Three-spin clusters in a Heisenberg magnet on two tetrahedra that share a corner

Site i has spin sᵢ and spin vector Sᵢ (ħ = 1). Enclose the lowest eigenvalue E₀ of
  (a) H = 4S₁·S₂ + 4S₁·S₃ + S₁·S₄ + 4S₂·S₃ + S₂·S₄ + S₃·S₄ + S₄·S₅ + S₄·S₆ + S₄·S₇ + 4S₅·S₆ + 4S₅·S₇ + 4S₆·S₇, with all spins 1/2
  (b) H = 2S₁·S₂ + 2S₁·S₃ + S₁·S₄ + 2S₂·S₃ + S₂·S₄ + S₃·S₄ + S₄·S₅ + S₄·S₆ + S₄·S₇ + 2S₅·S₆ + 2S₅·S₇ + 2S₆·S₇, with all spins 1/2
  (c) H = 2S₁·S₂ + 2S₁·S₃ + 3S₁·S₄ + 2S₂·S₃ + 3S₂·S₄ + 3S₃·S₄ + 3S₄·S₅ + 3S₄·S₆ + 3S₄·S₇ + 2S₅·S₆ + 2S₅·S₇ + 2S₆·S₇, with all spins 1/2

(a) Giving each term its own lowest eigenvalue, E₀ ≥ −45/2. On the doublets of three spins ½, the swaps 2Sᵢ·Sⱼ + ½ act as reflections in mirrors 60° apart. So a cluster with couplings u, v, w has the levels −(u + v + w)/4 ± R/2, with R² = u² + v² + w² − uv − uw − vw, and a quartet at (u + v + w)/4. Split H into these parts:
  (7/2)S₁·S₂ + (7/2)S₁·S₃ + (7/2)S₂·S₃ has R² = 49/4 + 49/4 + 49/4 − 49/4 − 49/4 − 49/4 = 0, minimum −21/8
  (1/2)S₁·S₂ + (1/2)S₁·S₄ + (1/2)S₂·S₄ has R² = 1/4 + 1/4 + 1/4 − 1/4 − 1/4 − 1/4 = 0, minimum −3/8
  (1/2)S₁·S₃ + (1/2)S₁·S₄ + (1/2)S₃·S₄ has R² = 0, minimum −3/8
  (1/2)S₂·S₃ + (1/2)S₂·S₄ + (1/2)S₃·S₄ has R² = 0, minimum −3/8
  (1/2)S₄·S₅ + (1/2)S₄·S₆ + (1/2)S₅·S₆ has R² = 0, minimum −3/8
  (1/2)S₄·S₅ + (1/2)S₄·S₇ + (1/2)S₅·S₇ has R² = 0, minimum −3/8
  (1/2)S₄·S₆ + (1/2)S₄·S₇ + (1/2)S₆·S₇ has R² = 0, minimum −3/8
  (7/2)S₅·S₆ + (7/2)S₅·S₇ + (7/2)S₆·S₇ has R² = 0, minimum −21/8
The shared terms add up: 7/2 + 1/2 = 4 for S₁·S₂, S₁·S₃, S₂·S₃; 1/2 + 1/2 = 1 for S₁·S₄, S₂·S₄, S₃·S₄, S₄·S₅, S₄·S₆, S₄·S₇; 1/2 + 7/2 = 4 for S₅·S₆, S₅·S₇, S₆·S₇. So E₀ ≥ −15/2 = −7.5.

For an upper bound, take the state with
  S₄ and S₂ + S₆ (spin 1) coupled to spin 1/2 up, with scalar product −1 and ⟨S₂ᶻ⟩ = ⟨S₆ᶻ⟩ = 1/3, ⟨S₄ᶻ⟩ = −1/6
  the singlets S₁·S₃ = S₅·S₇ = −3/4
In a group of sites at its largest spin p, Sᵢ acts as sᵢ/p times the group's spin, and an inner bond gives sᵢsⱼ. The moments follow from a rule: if spins p and q are coupled to total spin S with Sᶻ = S, the first has the mean z component [S(S+1) + p(p+1) − q(q+1)]/(2S + 2). A bond between separate factors of the state gives ⟨Sᵢᶻ⟩⟨Sⱼᶻ⟩. This gives ⟨H⟩ = 4·(−3/4) − 1/2 − 1/2 + 4·(−3/4) = −7.

Hence −7.5 ≤ E₀ ≤ −7, a gap of 7.1% of the trial energy's depth below the spectrum's mean (at 0). Numerically (uncertified) E₀ ≈ −7.0000, so the lower bound has all of the slack.

(b) Term by term, E₀ ≥ −27/2. Split H into these parts:
  (3/2)S₁·S₂ + (3/2)S₁·S₃ + (3/2)S₂·S₃ has R² = 9/4 + 9/4 + 9/4 − 9/4 − 9/4 − 9/4 = 0, minimum −9/8
  (1/2)S₁·S₂ + (1/2)S₁·S₄ + (1/2)S₂·S₄ has R² = 0, minimum −3/8
  (1/2)S₁·S₃ + (1/2)S₁·S₄ + (1/2)S₃·S₄ has R² = 0, minimum −3/8
  (1/2)S₂·S₃ + (1/2)S₂·S₄ + (1/2)S₃·S₄ has R² = 0, minimum −3/8
  (1/2)S₄·S₅ + (1/2)S₄·S₆ + (1/2)S₅·S₆ has R² = 0, minimum −3/8
  (1/2)S₄·S₅ + (1/2)S₄·S₇ + (1/2)S₅·S₇ has R² = 0, minimum −3/8
  (1/2)S₄·S₆ + (1/2)S₄·S₇ + (1/2)S₆·S₇ has R² = 0, minimum −3/8
  (3/2)S₅·S₆ + (3/2)S₅·S₇ + (3/2)S₆·S₇ has R² = 0, minimum −9/8
Here 3/2 + 1/2 = 2 for S₁·S₂, S₁·S₃, S₂·S₃; 1/2 + 1/2 = 1 for S₁·S₄, S₂·S₄, S₃·S₄, S₄·S₅, S₄·S₆, S₄·S₇; 1/2 + 3/2 = 2 for S₅·S₆, S₅·S₇, S₆·S₇. So E₀ ≥ −9/2 = −4.5.

For an upper bound, take the state with
  S₃ + S₅ (spin 1) and S₄ coupled to spin 1/2 up, with scalar product −1 and ⟨S₃ᶻ⟩ = ⟨S₅ᶻ⟩ = 1/3, ⟨S₄ᶻ⟩ = −1/6
  the singlets S₁·S₂ = S₆·S₇ = −3/4
This gives ⟨H⟩ = 2·(−3/4) − 1/2 − 1/2 + 2·(−3/4) = −4.

Hence −4.5 ≤ E₀ ≤ −4, a gap of 13% of the trial energy's depth below the spectrum's mean (at 0). Numerically E₀ ≈ −4.0000, so the lower bound has all of the slack.

(c) Term by term, E₀ ≥ −45/2. Split H into these parts:
  (1/2)S₁·S₂ + (1/2)S₁·S₃ + (1/2)S₂·S₃ has R² = 0, minimum −3/8
  (3/2)S₁·S₂ + (3/2)S₁·S₄ + (3/2)S₂·S₄ has R² = 0, minimum −9/8
  (3/2)S₁·S₃ + (3/2)S₁·S₄ + (3/2)S₃·S₄ has R² = 0, minimum −9/8
  (3/2)S₂·S₃ + (3/2)S₂·S₄ + (3/2)S₃·S₄ has R² = 0, minimum −9/8
  (3/2)S₄·S₅ + (3/2)S₄·S₆ + (3/2)S₅·S₆ has R² = 0, minimum −9/8
  (3/2)S₄·S₅ + (3/2)S₄·S₇ + (3/2)S₅·S₇ has R² = 0, minimum −9/8
  (3/2)S₄·S₆ + (3/2)S₄·S₇ + (3/2)S₆·S₇ has R² = 0, minimum −9/8
  (1/2)S₅·S₆ + (1/2)S₅·S₇ + (1/2)S₆·S₇ has R² = 0, minimum −3/8
Here 1/2 + 3/2 = 2 for S₁·S₂, S₁·S₃, S₂·S₃; 3/2 + 3/2 = 3 for S₁·S₄, S₂·S₄, S₃·S₄, S₄·S₅, S₄·S₆, S₄·S₇; 3/2 + 1/2 = 2 for S₅·S₆, S₅·S₇, S₆·S₇. So E₀ ≥ −15/2 = −7.5.

For an upper bound, take the state with
  S₄ and S₂ + S₆ (spin 1) coupled to spin 1/2 up, with scalar product −1 and ⟨S₂ᶻ⟩ = ⟨S₆ᶻ⟩ = 1/3, ⟨S₄ᶻ⟩ = −1/6
  the singlets S₁·S₃ = S₅·S₇ = −3/4
This gives ⟨H⟩ = 2·(−3/4) + 3·(−1/2) + 3·(−1/2) + 2·(−3/4) = −6.

Hence −7.5 ≤ E₀ ≤ −6, a gap of 25% of the trial energy's depth below the spectrum's mean (at 0). Numerically E₀ ≈ −6.0000, so the lower bound has all of the slack.